Closed-walk bounds for the Γ-matrix Kitaev model on a modulated diamond lattice, K = (3, 3, 2, 1)

Spins 3/2, each with five anticommuting Hermitian matrices Γ that square to 1, sit on an infinite diamond lattice with a periodic pattern of couplings. Its 3D cell has eight sites (A1 to A4, B1 to B4), and A4(−1,−1,0) is A4 shifted by (−1,−1,0) cells. Each cell's 16 bonds form four symmetry classes:
class 1, K₁ = 3: A1–A4(−1,−1,0), A2–A3 (making dimers)
class 2, K₂ = 3: A1–B1, A1–B3, A2–B2, A2–B4(0,0,1), A3–B1(0,1,0), A3–B3(0,1,1), A4–B2, A4–B4 (making chains)
class 3, K₃ = 2: A1–A4(0,−1,0), A2–A3(1,0,0) (making dimers)
class 4, K₄ = 1: B1–B2, B1–B2(−1,0,0), B3–B4, B3–B4(−1,0,0) (making chains)
A site uses a different Γ for each of its bonds in H = Σ K ΓᵢΓⱼ. Bound the ground-state energy per site, e, without assuming a flux sector.

Bounds are rounded outwards (lower ones down, upper ones up). Gaps come from the printed bounds.

Kitaev's mapping turns H into free Majorana fermions with conserved bond signs uᵢⱼ = −uⱼᵢ = ±1. For the best signs, e = −⟨|ε|⟩/2, averaged over the eigenvalues ε of Mᵢⱼ = iKuᵢⱼ. Row sums show |ε| ≤ 11. The moments μₙ = ⟨εⁿ⟩ count closed walks, and odd loops cancel against their reverses. Let w₁, w₂, w₃, w₄ be the mean product of iu around these loops, from −1 (π flux) to 1:
w₁: A1–B1–A3(0,−1,0)–A2(0,−1,0)–B2(0,−1,0)–A4(0,−1,0), four hexagons a cell
w₂: A1–B1–B2–B1(1,0,0)–A1(1,0,0)–A4(0,−1,0), eight hexagons a cell
w₃: A1–B1–B2(−1,0,0)–A4(−1,0,0)–B4(−1,0,0)–B3, two hexagons a cell
w₄: A1–B1–B2–A4–B4–B3, two hexagons a cell
With ΣK² = 31 at A1 and 20 at B1,
  μ₂ = 51/2
  μ₄ = 2299/2
  μ₆ = 121989/2 + 2916w₁ + 648w₂ + 243w₃ + 243w₄
  μ₈ = 7001291/2 + 447120w₁ + 103680w₂ + 33696w₃ + 33696w₄ + 40176v
where −1 ≤ v ≤ 1 averages the 24 further loops a cell that 8 steps can trace.

Cauchy–Schwarz gives e ≥ −√μ₂/2 ≥ −2.5249. An even polynomial that touches t = |ε| from above at 3 and 8 uses more:
  83520 + 13465t² − 170t⁴ + t⁶ − 63888t = (t − 3)²(t − 8)²(145 + 22t + t²) ≥ 0.
Averaging gives 63888⟨|ε|⟩ ≤ 292457 + 2916w₁ + 648w₂ + 243w₃ + 243w₄, which is at most 296507, at w₁ = 1, w₂ = 1, w₃ = 1 and w₄ = 1. So e ≥ −296507/127776 > −2.3206.

For a trial sector, take u = 1 along each bond as listed, but −1 on A1–A4(−1,−1,0), A2–A3, B1–B2(−1,0,0) and B3–B4(−1,0,0), repeated in every cell. Then w₁ = 1, w₂ = 1, w₃ = 1 and w₄ = 1, and this sector has μ₄ = 2299/2 and μ₆ = 130089/2. Hölder's inequality gives e ≤ −√(μ₂³/μ₄)/2 ≤ −1.8990, and polynomials under |ε| of degree 8, 12 and 32 give −2.1107, −2.1740 and −2.2357. An uncertified band sum is −2.2444.

Any even polynomial above |ε| on [0, 11] bounds e from below once every loop is given its worst flux. A linear program picks one of each degree, and Sturm's theorem checks it. The last two columns describe the uncertified optimum, and like the gap they use the loop relations.
degree | loop types | e ≥ | with loop relations | relative gap to −2.2357 | touches at t | w₁, w₂, w₃, w₄
2 | 0 | −2.5249 | −2.5249 | 13% | 5.0 | –
4 | 0 | −2.4199 | −2.4199 | 8.2% | 4.5, 11.0 | –
6 | 4 | −2.3163 | −2.3163 | 3.6% | 3.3, 7.8 | 1, 1, 1, 1
8 | 9 | −2.3051 | −2.2997 | 2.9% | 3.1, 7.4, 11.0 | 1, 1, 1, 1
10 | 41 | −2.2862 | −2.2738 | 1.7% | 2.5, 6.0, 8.7 | 1, 1, 1, 1
12 | 157 | −2.2858 | −2.2684 | 1.5% | 2.3, 5.7, 8.5, 11.0 | 1, 1, 1, 1
The 3704 loop relations at degree 12 are among the linear inequalities that follow when two loops' signs fix that of a third.

The best lower bound is the table's entry for degree 12 with loop relations, from a separate polynomial that isn't printed. So −2.2684 ≤ e ≤ −2.2357. At degree 12 with the loop relations, w₁ ≤ −0.38 would force e ≥ −2.2355, so over 31% of those hexagons have zero flux. The 0.0327 between the bounds is too wide for this energy argument to fix the sign of w₁, w₂ or w₃. Only w₁, w₂ and w₃ were tested in this way.